Extended Bose–Hubbard model on the triangular lattice at filling 1

Each site of the infinite triangular lattice holds any number of bosons, n = b†b. A site has 6 neighbours.
H = −Σ_⟨ij⟩ K_ij + (2/3) Σ_⟨ij⟩ n_i n_j + Σ u_i, with K_ij = b_i†b_j + h.c. and u = 5n(n − 1).
Bound e, the lowest energy per site at mean density ⟨n⟩ = 1.

Bounds and percentage ranges are rounded outwards (lower ends down, upper ends up). Gaps and other percentages come from the printed numbers.

Anderson's bound writes H as a sum of overlapping cluster Hamiltonians h, each at least its lowest level. A chemical potential handles the density: replacing u by v = u − n shifts e by −1. Each h conserves N = Σ n, so small N can be diagonalized (levels at or near the minimum are rounded down, to certified floors). For the tail of large N, h is bounded by a sum of one-site floors, since ±K_ij ≤ n_i + n_j, and n_i n_j ≥ 0.
A bond has h = −K₁₂ + (2/3)n₁n₂ + (1/6)(v₁ + v₂). On |1, 1⟩, |2, 0⟩ (symmetrized) it is [1/3, −2; −2, 4/3]. For N = 0…4 the lowest levels are 0, −1.167, −1.2283, −0.146, 2.086. For whole n the floor is (5/6)n² − 2n ≥ 2n − 14/3 on each end, so h ≥ 2N − 28/3, which is at least 0.6666 from N = 5 on. So e ≥ 1 + 3 × (−1.2283) ≥ −2.685.

For the star of bonds around a site, let h be 0.59u − 2.89n at the centre, plus the mean of 0.41u − 1.63n − 3K + 2n n_centre over its 6 neighbours. For N = 0…9 the lowest levels are 0, −3.374, −4.289, −4.897, −5.312, −5.575, −5.7023, −5.7, −5.567, −5.303, and none is below −4.913 from there to N = 21. For whole n the floor is 2.95n² − 8.84n ≥ n − 7.88 on the centre and (41/120)n² − (167/150)n ≥ n − 3.265 on each of 6 tips, so h ≥ N − 27.47, which is at least −5.47 from N = 22 on. The stars add up to H with u replaced by u − 4.52n, so e ≥ 4.52 − 5.7023 ≥ −1.183.

Trial states bound e from above. The best Gutzwiller product of one-site states that was found has probabilities P(0), P(1), … ≈ 0.217, 0.582, 0.185, 0.015, 0.001, <0.001, … with |⟨b⟩| = 0.92. From its unrounded amplitudes, on-site energy 2.33863, neighbours' interaction 2 and hopping −5.0486 give e ≤ −0.709. Products of clusters of 2 sites, holding 1/6 of the bonds, give −0.735. Those of 3 sites, holding 1/3 of the bonds, give −0.766. Those of 4 sites, holding 5/12 of the bonds, give −0.782.

In the table, a cluster's bonds first have equal weights within a class, each with its share of its ends. Then each u, n, K_ij and n_i n_j gets its own weight. The chemical potential is optimized for every entry. Sectors up to the listed N are certified one by one, on symmetric states, which hold the lowest level by Perron–Frobenius. A star's rim is the bonds among its tips. Gaps from the reweighted bounds to −0.782 are relative to T = 5.07, the size of the hopping energy in the cluster product.
clusters | sites | N ≤ | states in the largest sector | e ≥ (equal) | e ≥ (reweighted) | gap | seconds
bonds | 2 | 24 | 13 | −2.685 | −2.685 | 38% | 0.07
triangles | 3 | 8 | 10 | −1.908 | −1.908 | 22% | 0.05
two triangles on one bond | 4 | 10 | 91 | −1.601 | −1.573 | 16% | 0.2
stars | 7 | 21 | 1844 | −1.198 | −1.180 | 7.9% | 1
stars with their rims | 7 | 21 | 25699 | −1.267 | −1.180 | 7.9% | 10

Once averaged over the lattice's symmetries, a state has the same ⟨n⟩, ⟨u⟩ and ⟨K⟩ throughout each class, and reweighting exploits that. The optimum of the equally weighted stars with their rims has these uncertified averages:
part | averages | its best share of the class's u or K
α: 1 site of degree 6 | ⟨n⟩ = 1.00, ⟨u⟩ = 2.32 | 0.59
β: 6 sites of degree 3 | ⟨n⟩ = 1.00, ⟨u⟩ = 2.17 | 0.41
6 bonds α–β | ⟨K⟩ = 1.74 | 1.00
6 bonds β–β | ⟨K⟩ = 1.77 | <0.01
After reweighting, ⟨u⟩ = 2.22 on sites and ⟨K⟩ = 1.75 on bonds. Leaving the weights of n, of u or of the bonds unoptimized gives −1.204, −1.230 or −1.265. With all weights free, also making equivalent sites agree on every P(n) up to n = 4 adds nothing visible. At the reweighted optimum (−1.180) the 7-site cluster has N = 7, and P(n) ≈ 0.209, 0.595, 0.184, 0.012, <0.001, … on a site of degree 6, against 0.216, 0.583, 0.186, 0.015, <0.001, … in the cluster product. Thus −1.180 ≤ e ≤ −0.782, and the Gutzwiller bound is too high by 1.4% to 9.3% of T.

With the hopping scaled by s, using reweighted stars:
s | e ≥ | Gutzwiller e ≤ | its largest |⟨b⟩|
1/4 | 1.868 | 2.000 | 0
1/2 | 1.199 | 1.533 | 0.76
3/4 | 0.089 | 0.501 | 0.87
5/4 | −2.523 | −2.006 | 0.94
3/2 | −3.906 | −3.352 | 0.95
2 | −6.742 | −6.131 | 0.97
As e is concave in s, the true hopping energy at s = 1 is at least (−6.742 + 0.782)/1 = −5.96 and at most (−0.782 − 1.199)/0.5 = −3.962.